Low levels of a sum of two powers, bounded by tangent power laws

In the continuum in three dimensions, H = −∇² + V(r) (ħ = 1, mass ½), with V(r) = r + √r. A level (n,ℓ) has n radial nodes and angular momentum ℓ. Bound (0,0), (0,1), (1,1), (0,3), (2,0), (0,4), (2,1), (1,3) and (3,0), with errors relative to each level's kinetic energy.

Bounds are rounded outwards (lower ones down, upper ones up). Errors and gaps come from the printed numbers.

Here V′ = 0.5/√r + 1 is positive, and V″ = −0.25/r^(3/2). If V is a convex function of h(r), each tangent c + a h lies below V and bounds every level from below, by min–max. Concavity gives upper bounds. Any contact radius t is valid. The tables round the best t, and give the tangent's a and c, the level in the potential a h, and the bound that results. Errors are measured from the middle of the node count's intervals, in the last table.

For h = −1/r, rV″ + 2V′ = 0.75/√r + 2 is positive, so V is convex in h. Then a = 0.5t^(3/2) + t² and c = 1.5√t + 2t. The Coulomb levels give E ≥ c − 0.25a²/N², with N = n + ℓ + 1. This is best where t³V′ = 0.5t^(5/2) + t³ equals 2N².
level | N | t | a | c | level of a h | lower | error
(0,0) | 1 | 1.11 | 1.8168 | 3.8003 | −0.8252 | 2.975 | 55%
(0,1) | 2 | 1.8 | 4.447 | 5.612 | −1.236 | 4.37 | 31%
(1,1) | 3 | 2.4 | 7.619 | 7.124 | −1.612 | 5.51 | 57%
(0,3) | 4 | 2.9 | 10.879 | 8.354 | −1.849 | 6.50 | 17%
(2,0) | 3 | 2.4 | 7.619 | 7.124 | −1.612 | 5.51 | 85%
(0,4) | 5 | 3.4 | 14.695 | 9.566 | −2.159 | 7.40 | 14%
(2,1) | 4 | 2.9 | 10.879 | 8.354 | −1.849 | 6.50 | 68%
(1,3) | 5 | 3.4 | 14.695 | 9.566 | −2.159 | 7.40 | 37%
(3,0) | 4 | 2.9 | 10.879 | 8.354 | −1.849 | 6.50 | 88%

For h = r², rV″ − V′ = −0.75/√r − 1 is negative, so V is concave in h. Then a = 0.25/t^(3/2) + 0.5/t and c = 0.75√t + 0.5t. The oscillator gives E ≤ c + M√a, with M = 4n + 2ℓ + 3. This is best where t³V′ = 0.5t^(5/2) + t³ equals 0.5M².
level | M | t | a | c | level of a h | upper | error
(0,0) | 3 | 1.47 | 0.48041 | 1.6443 | 2.0793 | 3.724 | 21%
(0,1) | 5 | 2.1 | 0.32025 | 2.137 | 2.830 | 4.97 | 13%
(1,1) | 9 | 3.2 | 0.1999 | 2.942 | 4.024 | 6.97 | 19%
(0,3) | 9 | 3.2 | 0.1999 | 2.942 | 4.024 | 6.97 | 6.9%
(2,0) | 11 | 3.6 | 0.1755 | 3.223 | 4.608 | 7.84 | 24%
(0,4) | 11 | 3.6 | 0.1755 | 3.223 | 4.608 | 7.84 | 5.8%
(2,1) | 13 | 4.1 | 0.15206 | 3.569 | 5.069 | 8.64 | 21%
(1,3) | 13 | 4.1 | 0.15206 | 3.569 | 5.069 | 8.64 | 13%
(3,0) | 15 | 4.5 | 0.1373 | 3.841 | 5.558 | 9.40 | 23%

For h = √r, rV″ + V′/2 = 0.5 is positive, so V is convex in h. Then a = 1 + 2√t and c = −t. By scaling, E ≥ c + ε a^(4/5), where ε is a node-count bound for −∇² + √r.
level | ε | t | a | c | level of a h | lower | error
(0,0) | 1.8333 | 1.33 | 3.3065 | −1.3300 | 4.7723 | 3.442 | 7.7%
(0,1) | 2.3004 | 1.98 | 3.81425 | −1.9800 | 6.7132 | 4.733 | 4.8%
(1,1) | 2.8543 | 2.9 | 4.406 | −2.900 | 9.348 | 6.44 | 8.6%
(0,3) | 2.9544 | 3.1 | 4.5214 | −3.1000 | 9.8784 | 6.778 | 2.7%
(2,0) | 3.0511 | 3.2 | 4.5777 | −3.200 | 10.303 | 7.10 | 11%
(0,4) | 3.2123 | 3.5 | 4.74166 | −3.5000 | 11.1573 | 7.657 | 2.3%
(2,1) | 3.2858 | 3.7 | 4.8471 | −3.700 | 11.615 | 7.91 | 9.7%
(1,3) | 3.3575 | 3.8 | 4.89872 | −3.8000 | 11.9697 | 8.16 | 6.2%
(3,0) | 3.4521 | 4 | 5.0000 | −4.000 | 12.510 | 8.51 | 11%

For h = r, V″ = −0.25/r^(3/2) is negative, so V is concave in h. Then a = 0.5/√t + 1 and c = 0.5√t. By scaling, E ≤ c + ε a^(2/3), where ε is a node-count bound for −∇² + r.
level | ε | t | a | c | level of a h | upper | error
(0,0) | 2.3382 | 1.39 | 1.4241 | 0.5895 | 2.9597 | 3.550 | 3.3%
(0,1) | 3.3613 | 2 | 1.35355 | 0.7071 | 4.1130 | 4.821 | 1.7%
(1,1) | 4.8845 | 3 | 1.28868 | 0.8660 | 5.7843 | 6.651 | 2.4%
(0,3) | 5.051 | 3.1 | 1.28398 | 0.8803 | 5.9669 | 6.848 | 0.78%
(2,0) | 5.5206 | 3.4 | 1.27116 | 0.9220 | 6.4782 | 7.401 | 3.1%
(0,4) | 5.7945 | 3.6 | 1.263523 | 0.94868 | 6.77233 | 7.722 | 0.62%
(2,1) | 6.2077 | 3.8 | 1.256495 | 0.97468 | 7.22833 | 8.204 | 2.5%
(1,3) | 6.3322 | 3.9 | 1.25318 | 0.9874 | 7.3603 | 8.348 | 1.5%
(3,0) | 6.7868 | 4.2 | 1.24398 | 1.0247 | 7.8501 | 8.875 | 2.9%

A validated node count gives the true levels. They are shown with the gap between the best bounds above, the uncertified kinetic energy and mean radius, and the local power 1 + rV″/V′ there:
level | E between | envelope gap | ⟨T⟩ | ⟨r⟩ | power
(0,0) | 3.5179 and 3.5180 | 11% | 0.981 | 1.39 | 0.85
(0,1) | 4.7981 and 4.7982 | 6.4% | 1.37 | 2.03 | 0.87
(1,1) | 6.6046 and 6.6047 | 11% | 1.92 | 3.00 | 0.89
(0,3) | 6.8324 and 6.8325 | 3.5% | 1.99 | 3.10 | 0.89
(2,0) | 7.3344 and 7.3345 | 14% | 2.15 | 3.41 | 0.89
(0,4) | 7.7080 and 7.7081 | 2.9% | 2.26 | 3.57 | 0.90
(2,1) | 8.1431 and 8.1432 | 12% | 2.40 | 3.84 | 0.90
(1,3) | 8.3121 and 8.3122 | 7.7% | 2.45 | 3.92 | 0.90
(3,0) | 8.8000 and 8.8001 | 14% | 2.60 | 4.22 | 0.90

Of the eight steps between these levels in order of energy, the envelopes prove (0,0) < (0,1), (0,1) < (1,1), (1,1) < (0,3), (0,3) < (2,0), (2,0) < (0,4), (0,4) < (2,1) and (1,3) < (3,0). Convexity in −1/r itself (Baumgartner–Grosse–Martin) puts (2,0) above (1,1), (1,3) above (0,4) and (3,0) above (2,1), in fact by 0.73, 0.60 and 0.66. Concavity in r² puts (1,1) below (0,3) and (2,1) below (1,3), in fact by 0.23 and 0.17.